A one-dimensional cluster A₃BC with contact forces

The real line holds three bosons A of mass 1, one particle B of mass 1 and one particle C of mass 1. H = Σpᵢ²/2mᵢ + Σgᵢⱼδ(xᵢ − xⱼ) over ten pairs (ħ = 1), where g(AA) = −1, g(AB) = −4, g(AC) = −1 and g(BC) = −2. Is A₃BC stable, and where is the bottom E of its spectrum?

Decimal bounds, including those on the margin of stability, are rounded outwards (lower ones down, upper ones up). Percentages come from the printed bounds.

A pair of reduced mass μ has the cusp exp(−κ|x|), with κ = −μg: κ(AA) = 1 × 1/2 = 1/2, κ(AB) = 4 × 1/2 = 2, κ(AC) = 1 × 1/2 = 1/2 and κ(BC) = 2 × 1/2 = 1. So A₂ is bound at −½ × 1/2 × 1 = −1/4, AB is bound at −½ × 2 × 4 = −4, AC is bound at −½ × 1/2 × 1 = −1/4 and BC is bound at −½ × 1 × 2 = −1.

Hall–Post: the internal kinetic energy is the sum of the pairs' relative ones with weights (mᵢ + mⱼ)/5, and each weight divides that pair's energy. That gives E ≥ −3 × (1/4)/(2/5) − 3 × 4/(2/5) − 3 × (1/4)/(2/5) − 1/(2/5) = −145/4 = −36.2500.

Barta: E is at least the least Hψ/ψ of any positive ψ. The product ψ of the ten cusps cancels every δ, and decays in each gap at the rate a = Σκ of the pairs spanning it. With vᵢ = −∂ᵢ ln ψ/mᵢ, the ten orderings up to reflection have
ordering | a | v | Hψ/ψ = −Σ½mv² | probability
AAABC | 7/2, 6, 15/2, 5/2 | −7/2, −5/2, −3/2, 5, 5/2 | −26 | 91/794
AAACB | 7/2, 6, 15/2, 7 | −7/2, −5/2, −3/2, 1/2, 7 | −35 | 65/1588
AABAC | 7/2, 6, 5, 5/2 | −7/2, −5/2, 1, 5/2, 5/2 | −16 | 273/1588
AABCA | 7/2, 6, 5, 7/2 | −7/2, −5/2, 1, 3/2, 7/2 | −17 | 195/1588
AACAB | 7/2, 6, 13/2, 7 | −7/2, −5/2, −1/2, −1/2, 7 | −34 | 75/1588
AACBA | 7/2, 6, 13/2, 7/2 | −7/2, −5/2, −1/2, 3, 7/2 | −20 | 75/794
ABAAC | 7/2, 13/2, 5, 5/2 | −7/2, −3, 3/2, 5/2, 5/2 | −18 | 63/397
ABACA | 7/2, 13/2, 5, 7/2 | −7/2, −3, 3/2, 3/2, 7/2 | −19 | 45/397
ACAAB | 7/2, 5, 13/2, 7 | −7/2, −3/2, −3/2, −1/2, 7 | −33 | 45/794
BAAAC | 7, 13/2, 5, 5/2 | −7, 1/2, 3/2, 5/2, 5/2 | −32 | 63/794
The least value, in AAACB, proves E ≥ −35. The probabilities go as 1/Πa, and averaging gives E ≤ −17599/794 ≤ −22.1649.

The v need not be a gradient. Squaring ∂ᵢ + mᵢvᵢ proves E ≥ −max Σ½mv² whenever the separation speeds of two neighbours, before and after their exchange, add up to at least −2g: 2 for AA, 8 for AB, 2 for AC and 4 for BC. The optimum rounds to this, with v reversed and negated in mirror images.
ordering | v | Σ½mv²
AAABC | −3.41, −2.41, −1.41, 4.09, 3.12 | 22.9434
AAACB | −3.05, −2.05, −1.05, 0.59, 5.56 | 22.9346
AABAC | −4.02, −3.02, 0.72, 3.22, 3.12 | 22.951
AABCA | −3.99, −2.99, 0.97, 1.95, 4.05 | 23.00305
AACAB | −3.07, −2.07, −0.43, −0.07, 5.66 | 22.9676
AACBA | −3.57, −2.57, −0.73, 2.29, 4.56 | 22.9602
ABAAC | −4.62, −2.58, 1.68, 2.68, 2.83 | 23.00725
ABACA | −4.59, −2.42, 1.62, 1.78, 3.63 | 22.9471
ACAAB | −3.11, −1.45, −1.09, −0.09, 5.74 | 22.9592
BAAAC | −5.84, 0.12, 1.12, 2.12, 2.46 | 22.9602
In AABAC, for instance, AA has 2 × 1 = 2, AB has 3.74 + 4.26 = 8 with ABAAC, BA has 2.5 + 5.5 = 8 with AAABC and AC has −0.1 + 2.1 = 2 with AABCA. Hence E ≥ −23.00725.

For an upper bound, let the rate in a gap depend freely on the two groups that it separates: a = 3.8 for A–A₂BC, 6.2 for B–A₃C, 2.8 for C–A₃B, 6.3 for A₂–ABC, 6.5 for AB–A₂C, 5.4 for AC–A₂B and 7.2 for BC–A₃.
ordering | probability, rounded to sum to 1 | v | Σ½mv² | contacts Σga
AAABC | 0.1149 | −3.8, −2.5, −0.9, 4.4, 2.8 | 24.35 | −3.8 − 6.3 − 28.8 − 5.6 = −44.5
AAACB | 0.0519 | −3.8, −2.5, −0.9, 1, 6.2 | 30.47 | −3.8 − 6.3 − 7.2 − 12.4 = −29.7
AABAC | 0.1532 | −3.8, −2.5, 0.9, 2.6, 2.8 | 18.05 | −3.8 − 25.2 − 21.6 − 2.8 = −53.4
AABCA | 0.1129 | −3.8, −2.5, 0.9, 1.6, 3.8 | 19.25 | −3.8 − 25.2 − 10.8 − 3.8 = −43.6
AACAB | 0.0575 | −3.8, −2.5, −0.2, 0.3, 6.2 | 29.63 | −3.8 − 6.3 − 6.5 − 24.8 = −41.4
AACBA | 0.0937 | −3.8, −2.5, −0.2, 2.7, 3.8 | 21.23 | −3.8 − 6.3 − 13 − 15.2 = −38.3
ABAAC | 0.1485 | −3.8, −2.7, 1.1, 2.6, 2.8 | 18.77 | −15.2 − 26 − 5.4 − 2.8 = −49.4
ABACA | 0.1094 | −3.8, −2.7, 1.1, 1.6, 3.8 | 19.97 | −15.2 − 26 − 5.4 − 3.8 = −50.4
ACAAB | 0.0670 | −3.8, −1.6, −1.1, 0.3, 6.2 | 28.37 | −3.8 − 5.4 − 6.5 − 24.8 = −40.5
BAAAC | 0.0910 | −6.2, −0.3, 1.1, 2.6, 2.8 | 27.17 | −24.8 − 6.5 − 5.4 − 2.8 = −39.5
The unrounded entries give E ≤ −22.5278, and sums of 3, 8 and 24 such functions, with identical particles told apart and then symmetrized, give −22.6129, −22.6621 and −22.6822 (3.5 s).

Against E ≤ −22.6822, relative gaps are 60% for Hall–Post, 54% for Barta and 1.2% for the unrounded v, whose bound is −22.9650 (30 ms). Uncertified, the optimum's multipliers (and the trial state) give probability 0.134 (0.147) to AABAC, 0.131 (0.141) to ABAAC and 0.117 (0.117) to AAABC, the trial state's three likeliest orderings, while ⟨δ⟩ is 1.79 (1.85) for AA, 2.66 (2.59) for AB, 1.58 (1.62) for AC and 1.97 (1.90) for BC.

The same bound on the fragments gives thresholds of at least −17.6667 for C + A₃B, at least −13.4511 for A + A₂BC, at least −10.0886 for AC + A₂B, at least −6.4340 for A₂ + ABC, −5 for AB + A₂C, −5/2 for B + A₃C and −2 for BC + A₃. So A₃BC is stable, by at least 5.0155, or about 22% of |E|.